Solvable potentials from below for a sextic potential in two dimensions

(a) A particle in two dimensions has H = −∇² + V with V = 4r⁶ (ħ²/2m = 1). E₀ < E₁ < … are its levels among radial states. Bound the first levels from below, each by its own solvable potential, and enclose the spacing E₁ − E₀.
(b) E₀ < E₁ < … are its levels with angular momentum ℓ = 1. The rest is as in (a).
(c) E₀ < E₁ < … are its levels with angular momentum ℓ = 3. The rest is as in (a).

Bounds are rounded outwards (lower ones down, upper ones up). Percentages and bounds on E₁ − E₀ come from the rounded numbers as printed.

(a) Here ∇²ψ = ψ″ + ψ′/r, with weight r.

By the min–max principle, V ≥ V₀ + C everywhere puts each level at least C above the matching level of V₀. The best V₀ can differ for each n.

Level n = 0. The harmonic potential V₀ = 4r² has levels eₙ = 2(4n + 2). Since
  V − V₀ + 25/16 = 4r⁶ − 4r² + 25/16 = 4r²(r² − 1/2)² + 4(r² − 5/8)² ≥ 0
min–max gives E₀ ≥ 4 − 25/16 = 39/16.

Level n = 1. The harmonic potential V₀ = 9r² has levels eₙ = 3(4n + 2). Since
  V − V₀ + 16/3 = 4r⁶ − 9r² + 16/3 = 4r²(r² − 1)² + 8(r² − 13/16)² + 5/96 ≥ 0
min–max gives E₁ ≥ 18 − 16/3 = 38/3.

Level n = 2. The harmonic potential V₀ = 16r² has levels eₙ = 4(4n + 2). Since
  V − V₀ + 25/2 = 4r⁶ − 16r² + 25/2 = 4r²(r² − 1)² + 8(r² − 5/4)² ≥ 0
min–max gives E₂ ≥ 40 − 25/2 = 55/2.

Upper bounds. The eigenvalues of H on any two-dimensional subspace, its Ritz values, lie above E₀ and E₁ in turn. Take φ = e^(−2r²) and the orthogonal χ = (r² − 1/4)φ. Matrix elements are taken as (g, Hh) = ∫(g′h′ + Vgh). Averaging over the normalized φ², ⟨rⁿ⁺²⟩/⟨rⁿ⟩ = (n + 2)/8, so ⟨r²⟩ = 1/4, ⟨r⁴⟩ = 1/8, ⟨r⁶⟩ = 3/32, ⟨r⁸⟩ = 3/32 and ⟨r¹⁰⟩ = 15/128. Then
  (φ, Hφ) = ⟨4r⁶ + 16r²⟩ = 3/8 + 4 = 35/8
  (φ, Hχ) = ⟨4r⁸ − r⁶ + 16r⁴ − 12r²⟩ = 3/8 − 3/32 + 2 − 3 = −23/32
  (χ, Hχ) = ⟨4r¹⁰ − 2r⁸ + 65r⁶/4 − 24r⁴ + 9r²⟩ = 15/32 − 3/16 + 195/128 − 3 + 9/4 = 135/128
  ‖χ‖² = ⟨r⁴ − r²/2 + 1/16⟩ = 1/8 − 1/8 + 1/16 = 1/16
The Ritz values solve (E − 35/8)(E − 135/8) = 529/64, so E₀ ≤ 85/8 − √((25/4)² + 529/64) = 85/8 − √3029/8 < 3.8 and E₁ ≤ 85/8 + √((25/4)² + 529/64) = 85/8 + √3029/8 < 17.6.

So 2.4 ≤ E₀ ≤ 3.8 and 12.6 ≤ E₁ ≤ 17.6, which gives 8.8 ≤ E₁ − E₀ ≤ 15.2. Numerically (not certified) the levels are 3.69, 16.90 and 36.01, so the lower bounds 2.4, 12.6 and 27.5 miss by 9.8%, 33% and 64% of the first spacing.

(b) Writing ψ = re^(iθ)f(r) makes f a radial function in 4 dimensions, with ∇²f = f″ + 3f′/r and weight r³.

Level n = 0. The harmonic potential V₀ = 9r² has levels eₙ = 3(4n + 4). Since
  V − V₀ + 26/5 = 4r⁶ − 9r² + 26/5 = (r² − 7/8)²(4r² + 41/8) + (15/8)(r² − 33/40)² ≥ 0
min–max gives E₀ ≥ 12 − 26/5 = 34/5.

Level n = 1. The harmonic potential V₀ = 16r² has levels eₙ = 4(4n + 4). Since
  V − V₀ + 25/2 = 4r⁶ − 16r² + 25/2 = 4r²(r² − 1)² + 8(r² − 5/4)² ≥ 0
min–max gives E₁ ≥ 32 − 25/2 = 39/2.

Level n = 2. The harmonic potential V₀ = 25r² has levels eₙ = 5(4n + 4). Since
  V − V₀ + 145/6 = 4r⁶ − 25r² + 145/6 = (r² − 3/2)²(4r² + 6) + 6(r² − 4/3)² ≥ 0
min–max gives E₂ ≥ 60 − 145/6 = 215/6.

Upper bounds. Take φ = √r·e^(−5r²/2) and the orthogonal χ = (r² − 1/2)φ. Averaging over the normalized φ², ⟨rⁿ⁺²⟩/⟨rⁿ⟩ = (n + 5)/10, so ⟨1/r²⟩ = 10/3, ⟨r²⟩ = 1/2, ⟨r⁴⟩ = 7/20, ⟨r⁶⟩ = 63/200, ⟨r⁸⟩ = 693/2000 and ⟨r¹⁰⟩ = 9009/20000. Then
  (φ, Hφ) = ⟨4r⁶ + 25r² − 5 + 1/(4r²)⟩ = 63/50 + 25/2 − 5 + 5/6 = 1439/150
  (φ, Hχ) = ⟨4r⁸ − 2r⁶ + 25r⁴ − 55r²/2 + 15/4 − 1/(8r²)⟩ = 693/500 − 63/100 + 35/4 − 55/4 + 15/4 − 5/12 = −683/750
  (χ, Hχ) = ⟨4r¹⁰ − 4r⁸ + 26r⁶ − 50r⁴ + 55r²/2 − 5/2 + 1/(16r²)⟩ = 9009/5000 − 693/500 + 819/100 − 35/2 + 55/4 − 5/2 + 5/24 = 19231/7500
  ‖χ‖² = ⟨r⁴ − r² + 1/4⟩ = 7/20 − 1/2 + 1/4 = 1/10
The Ritz values solve (E − 1439/150)(E − 19231/750) = 466489/56250, so E₀ ≤ 13213/750 − √((1003/125)² + 466489/56250) < 9.1 and E₁ ≤ 13213/750 + √((1003/125)² + 466489/56250) < 26.2.

So 6.8 ≤ E₀ ≤ 9.1 and 19.5 ≤ E₁ ≤ 26.2, which gives 10.4 ≤ E₁ − E₀ ≤ 19.4. Numerically (not certified) the levels are 8.91, 25.52 and 46.99, so the lower bounds 6.8, 19.5 and 35.8 miss by 13%, 36% and 67% of the first spacing.

(c) Writing ψ = r³e^(3iθ)f(r) makes f a radial function in 8 dimensions, with ∇²f = f″ + 7f′/r and weight r⁷.

Level n = 0. The harmonic potential V₀ = 16r² has levels eₙ = 4(4n + 8). Since
  V − V₀ + 25/2 = 4r⁶ − 16r² + 25/2 = 4r²(r² − 1)² + 8(r² − 5/4)² ≥ 0
min–max gives E₀ ≥ 32 − 25/2 = 39/2.

Level n = 1. The harmonic potential V₀ = 25r² has levels eₙ = 5(4n + 8). Since
  V − V₀ + 145/6 = 4r⁶ − 25r² + 145/6 = (r² − 3/2)²(4r² + 6) + 6(r² − 4/3)² ≥ 0
min–max gives E₁ ≥ 60 − 145/6 = 215/6.

Level n = 2. With the same comparison to V₀ = 25r², min–max gives E₂ ≥ 80 − 145/6 = 335/6.

Upper bounds. Take φ = r e^(−3r²) and the orthogonal χ = (r² − 5/6)φ. Averaging over the normalized φ², ⟨rⁿ⁺²⟩/⟨rⁿ⟩ = (n + 10)/12, so ⟨1/r²⟩ = 3/2, ⟨r²⟩ = 5/6, ⟨r⁴⟩ = 5/6, ⟨r⁶⟩ = 35/36, ⟨r⁸⟩ = 35/27 and ⟨r¹⁰⟩ = 35/18. Then
  (φ, Hφ) = ⟨4r⁶ + 36r² − 12 + 1/r²⟩ = 35/9 + 30 − 12 + 3/2 = 421/18
  (φ, Hχ) = ⟨4r⁸ − 10r⁶/3 + 36r⁴ − 54r² + 13 − 5/(6r²)⟩ = 140/27 − 175/54 + 30 − 45 + 13 − 5/4 = −47/36
  (χ, Hχ) = ⟨4r¹⁰ − 20r⁸/3 + 349r⁶/9 − 96r⁴ + 74r² − 40/3 + 25/(36r²)⟩ = 70/9 − 700/81 + 12215/324 − 80 + 185/3 − 40/3 + 25/24 = 4025/648
  ‖χ‖² = ⟨r⁴ − 5r²/3 + 25/36⟩ = 5/6 − 25/18 + 25/36 = 5/36
The Ritz values solve (E − 421/18)(E − 805/18) = 2209/180, so E₀ ≤ 613/18 − √((32/3)² + 2209/180) < 22.9 and E₁ ≤ 613/18 + √((32/3)² + 2209/180) < 45.3.

So 19.5 ≤ E₀ ≤ 22.9 and 35.8 ≤ E₁ ≤ 45.3, which gives 12.9 ≤ E₁ − E₀ ≤ 25.8. Numerically (not certified) the levels are 22.70, 44.77 and 70.50, so the lower bounds 19.5, 35.8 and 55.8 miss by 14%, 41% and 67% of the first spacing.